Bounds on the strength of the ¹A₁ → ¹B₁ line of cyclic B₃⁺

B₃⁺ is an equilateral triangle in the yz plane with a vertex on the z axis. It has B–B = 1.58 Å. Ĥ is the Coulomb Hamiltonian of 6 electrons (8 more are frozen) in 11 orbitals: 2e′⁴ 1a₂″² of Hartree–Fock (RHF) in cc-pVDZ, and the 8 virtual combinations closest to the STO-3G space. Its rounded integrals define a finite-basis problem, not the continuum one. Energies are in mEh, with totals counted from E(RHF) = −73.432 Eh. The Fock levels are 2e′ −697, 1a₂″ −610, 3a₁′ −241, 3e′ −179, 1e″ 0.01, 1a₂′ 253 and 4e′ 554. Percentages are uncertified weights of vectors in excitations i → a of the RHF determinant (only the largest are listed). The active orbitals are then relaxed to minimize the mean energy of the two states below (CASSCF), and keep their names.

ψ₀ is the lowest of 2351 ¹A₁ states and ψ₁ the lowest of 2224 ¹B₁ states (in C₂v), ω above it. In the full point group, either may be one component of a degenerate level. Bound T = |⟨ψ₁|Σx|ψ₀⟩|, with the sum over electrons, in bohr, and this component's oscillator strength f = ⅔ωT² (ω in Eh), given sharp floors under the next level of each symmetry. The trial pairs φ₀, φ₁ start from the determinant with RHF's occupations and its best combination of single excitations (rank 0/1), and are improved by the Ritz method in their Krylov spaces. Bounds are rounded outwards. Widths are taken from the printed bounds; other table entries, intermediate steps and diagnostics use unrounded values.

As an exception, the bounds on f come from the printed ones on T and ω. The sines s₀ and s₁ and the margin e are rounded up, and the percentage after “at least” down.

ψ₁ is 80% 1a₂″ → 3a₁′. The second levels, rounded down and proved by untimed Cholesky factorizations, are β = −67 for ¹A₁ (75% 1a₂″² → 3a₁′²) and −38 for ¹B₁ (60% 1a₂″ → 3e′). Filling the highest eigenvalues of x in these orbitals, 0.99, 0.99 and 0.41, with 6 electrons gives ‖Σx‖ ≤ 4.8.

A trial state with mean energy E and spread σ is within an angle tan θ ≤ σ/(β − E) of its target; call the resulting sines s₀ and s₁. Let t = |⟨φ₁|Σx|φ₀⟩|, and let Δ_j = √(‖Σx φ_j‖² − t²) be the size of whatever else the operator makes of φ_j. Splitting each ψ along and across its φ, Cauchy–Schwarz puts T within e = s₁Δ₀ + s₀Δ₁ + s₀s₁‖Σx‖ of t cos θ₀ cos θ₁.

At Krylov 12, tan θ₀ ≤ 2.068/(−67 + 152.8813) and tan θ₁ ≤ 1.897/(−38 + 120.6494), so s₀ = 0.0241 and s₁ = 0.0230. There t = 0.5033, Δ₀ = 1.53 (85% 2e′ → 1e″) and Δ₁ = 1.62 (74% 2e′ 1a₂″ → 3a₁′ 1e″ and 11% 1a₂″² → 3a₁′²). So e = 0.0230×1.53 + 0.0241×1.62 + 0.0241×0.0230×4.8 ≈ 0.077, and T lies between 0.9994×0.5033 − e and 0.5033 + e, in [0.42, 0.59]. Temple's corrections σ²/(β − E) are 0.0498 and 0.0435, which put ω in [32.188, 32.282] about E₁ − E₀ = 32.2319.
trial pair | dimensions | ms | t | Δ₀ | Δ₁ | s₀ | s₁ | T | ω | f
rank 0/1 | 1/5 | 0.4 | 0.5357 | 1.68 | 1.75 | no bound, as E > β | – | – | – | –
Krylov 2 | 2/2 | 18 | 0.5526 | 1.56 | 1.64 | 0.977 | 0.974 | [0, 8.3] | [−788, 956] | ≤ 44
Krylov 4 | 4/4 | 37 | 0.5545 | 1.51 | 1.59 | 0.739 | 0.705 | [0, 5.3] | [−47, 118] | ≤ 2.3
Krylov 6 | 6/6 | 55 | 0.5320 | 1.51 | 1.60 | 0.549 | 0.383 | [0, 3.0] | [16, 67] | [0, 0.41]
Krylov 8 | 8/8 | 72 | 0.5095 | 1.53 | 1.62 | 0.233 | 0.183 | [0, 1.4] | [29.3, 37.1] | [0, 0.049]
Krylov 12 | 12/12 | 110 | 0.5033 | 1.53 | 1.62 | 0.0241 | 0.0230 | [0.42, 0.59] | [32.188, 32.282] | [0.0037, 0.0075]
Krylov 16 | 16/16 | 150 | 0.5006 | 1.53 | 1.62 | 0.0143 | 0.00274 | [0.473, 0.528] | [32.236, 32.255] | [0.0048, 0.0060]
Krylov 24 | 24/24 | 230 | 0.4985 | 1.53 | 1.62 | 0.000444 | 3.86×10⁻⁵ | [0.4977, 0.4993] | [32.238, 32.239] | [0.005323, 0.005359]

At Krylov 24, 92% of e comes from the lower state's angle alone; the upper state is 83 below its β, and the lower one 86. T's interval, of first order in the errors, is 0.32% of its middle wide, while ω's, of second order, is 0.0031%. This space has no diffuse or outer correlating orbitals, so the real line can lie far from the model's. The starting pair gives f = 0.00479, at least 10% too low.

Varying B–B, with new orbitals, Krylov 24 gives (omitting any geometry where the exact T or ω is too small, or ψ₁ is far from the starting φ₁):
B–B | upper state | s₀ | s₁ | T | ω
1.58 Å | 80% 1a₂″ → 3a₁′ | 0.000444 | 3.86×10⁻⁵ | [0.4977, 0.4993] | [32.238, 32.239]
1.80 Å | 78% 1a₂″ → 3a₁′ | 0.00267 | 4.92×10⁻⁵ | [0.4037, 0.4129] | [11.700, 11.702]
2.50 Å | 74% 1a₂″ → 3a₁′ | 0.103 | 0.000116 | [0, 0.38] | [14.19, 14.60]

So T falls at each step from 1.58 Å to 2.50 Å. The energy ω is lower at 1.80 Å than at any other value shown.